Is there a gap in a dipole-conserving chain of thin-torus type?

Each site of an infinite chain has the states |0⟩, |1⟩, and H = Σhᵢ, where hᵢ acts on 4 consecutive sites as P₁ + P₂, with orthogonal projectors on
P₁: 3|0110⟩ − |1001⟩
P₂: the span of |0101⟩, |1010⟩, |1011⟩, |1101⟩
Bound Δ, the infimum of the positive spectrum over all finite defects and domain walls between zero-energy states.

All bounds are rounded outwards (lower ones down, upper ones up). The percentage width comes from the printed bounds.

The moves conserve the count N(1). Up to period 3, the repeating patterns on which no term acts are 0 and 1.

Upper bounds. H maps a finite defect in such patterns only to other shapes and positions of it, and any positive level among these is at least Δ. A search of thousands of defects for low levels gave these examples:
- …000 11011 000…, …000 100111 000… and …000 111001 000… form a closed class, which stays in place. On it 10H = [[38,−3,−3], [−3,1,0], [−3,0,1]]. Here the lowest level is (39 − √1441)/20 ≤ 0.05198.
- …000 11000111 000…, …000 100100111 000…, …000 100011011 000… and …000 1000111001 000… form a closed class, which stays in place. On it 10H = [[9,−3,0,0], [−3,2,−3,0], [0,−3,38,−3], [0,0,−3,1]]. Here the lowest level is at most 0.04897, a root of 500x⁴ − 2500x³ + 2290x² − 290x + 9.
- …000 100011100011 000…, …000 1000111001001 000…, …000 1000110110001 000…, …000 1001001110001 000… and …000 110001110001 000… form a closed class, which stays in place. On it 10H = [[9,−3,0,0,0], [−3,2,−3,0,0], [0,−3,38,−3,0], [0,0,−3,2,−3], [0,0,0,−3,9]]. Here the lowest level is at most 0.0465851, a root of 100x³ − 490x² + 409x − 18.

On 5 sites, h₁+h₂ splits the strings on which it acts into connected classes:
00101 (and 3 more with this spectrum): 1
00110 01001 (and 1 more with this spectrum): [[9,−3], [−3,1]]/10, eigenvalues 0, 1
01010 (and 4 more with this spectrum): 2
01101 10011 (and 1 more with this spectrum): [[19,−3], [−3,1]]/10, characteristic polynomial 10x² − 20x + 1, eigenvalues (10 − 3√10)/10, (10 + 3√10)/10

On 7 sites, h₁+h₂+h₃+h₄ has these lowest classes:
0001101 0010011 (and 1 more with this spectrum): [[19,−3], [−3,1]]/10, characteristic polynomial 10x² − 20x + 1, eigenvalues (10 − 3√10)/10, (10 + 3√10)/10
0010110 0011001 0100101 (and 1 more with this spectrum): [[29,−3,0], [−3,10,−3], [0,−3,11]]/10, characteristic polynomial 100x³ − 500x² + 701x − 283, eigenvalues 0.721, 1.33, 2.95
0011010 0100110 0101001 (and 1 more with this spectrum): [[29,−3,0], [−3,10,−3], [0,−3,21]]/10, characteristic polynomial 100x³ − 600x² + 1091x − 564, eigenvalues 0.882, 2.17, 2.95
0011011 0100111 (and 3 more with this spectrum): [[29,−3], [−3,1]]/10, characteristic polynomial 5x² − 15x + 1, eigenvalues (15 − √205)/10, (15 + √205)/10
0110110 0111001 1001110: [[38,−3,−3], [−3,1,0], [−3,0,1]]/10, characteristic polynomial (10x − 1)(10x² − 39x + 2), eigenvalues (39 − √1441)/20, 1/10, (39 + √1441)/20
1011011 1100111 (and 1 more with this spectrum): [[39,−3], [−3,1]]/10, characteristic polynomial 10x² − 40x + 3, eigenvalues (20 − √370)/10, (20 + √370)/10

Lower bounds. Let εₘ be the least nonzero level of m consecutive terms with open ends. Terms more than 3 apart commute, so their products are ≥ 0, and ‖h‖ ≤ 1. Squaring the block and adding its translates, as Knabe did, then gives Δ ≥ (mεₘ − 3²)/(m − 3), which no length below makes positive. More flexibly, a semidefinite program makes Σᵢⱼhᵢhⱼ/(m − |i − j|) − γΣhᵢ/m + Y⊗1 − 1⊗Y ≥ 0 on the block, where Y acts on the excited states of m − 1 terms, within each class of strings that they connect. Over all translates Y cancels and only distant products are missing, so H² ≥ γH and Δ ≥ γ.
m | largest matrix | εₘ ≥ | in the class of | unknowns in Y | γ | seconds
4 | 3 | 0.0513 | 0001101 | 48 | fails (≈ −0.80) | 0.04
5 | 6 | 0.0460 | 01100011 | 121 | fails (≈ −0.094) | 0.07
6 | 6 | 0.0460 | 001100011 | 296 | 0.0236 | 0.9
7 | 10 | 0.0460 | 0001100011 | 705 | 0.0422 | 2
8 | 10 | 0.0460 | 00001100011 | 1659 | 0.0465850 | 8
9 | 20 | 0.0460 | 000001100011 | – | not run | 0.6

What mattered at m = 8. Each version of that inequality is limited by a worst block state (uncertified), whose products at distance 0, 1, … add up to about the best γ, in units of its energy. With Y = 0 it has 12, 12, ≈0, 26, 26, ≈0, 12, 12% of its energy on successive terms (averaged over degenerate states), whereas Y forces equal shares.
version | % of its energy in the leading parts of h | products by distance | γ
Y = 0 | P₁: 100, the rest: <1 | 1.000, −0.0001, −0.0003, −1.449, ≈0, ≈0, ≈0, ≈0 | none
no products beyond distance 3 | P₁: 84, P₂: 16 | 1.000, −0.351, −0.431, −0.463 | none
full | P₁: 52, P₂: 48 | 1.0000, −0.4602, −0.9429, 0.4498, ≈0, ≈0, ≈0, ≈0 | 0.0465850

So 0.0465850 ≤ Δ ≤ 0.0465851, a width of under 0.001% of the upper bound.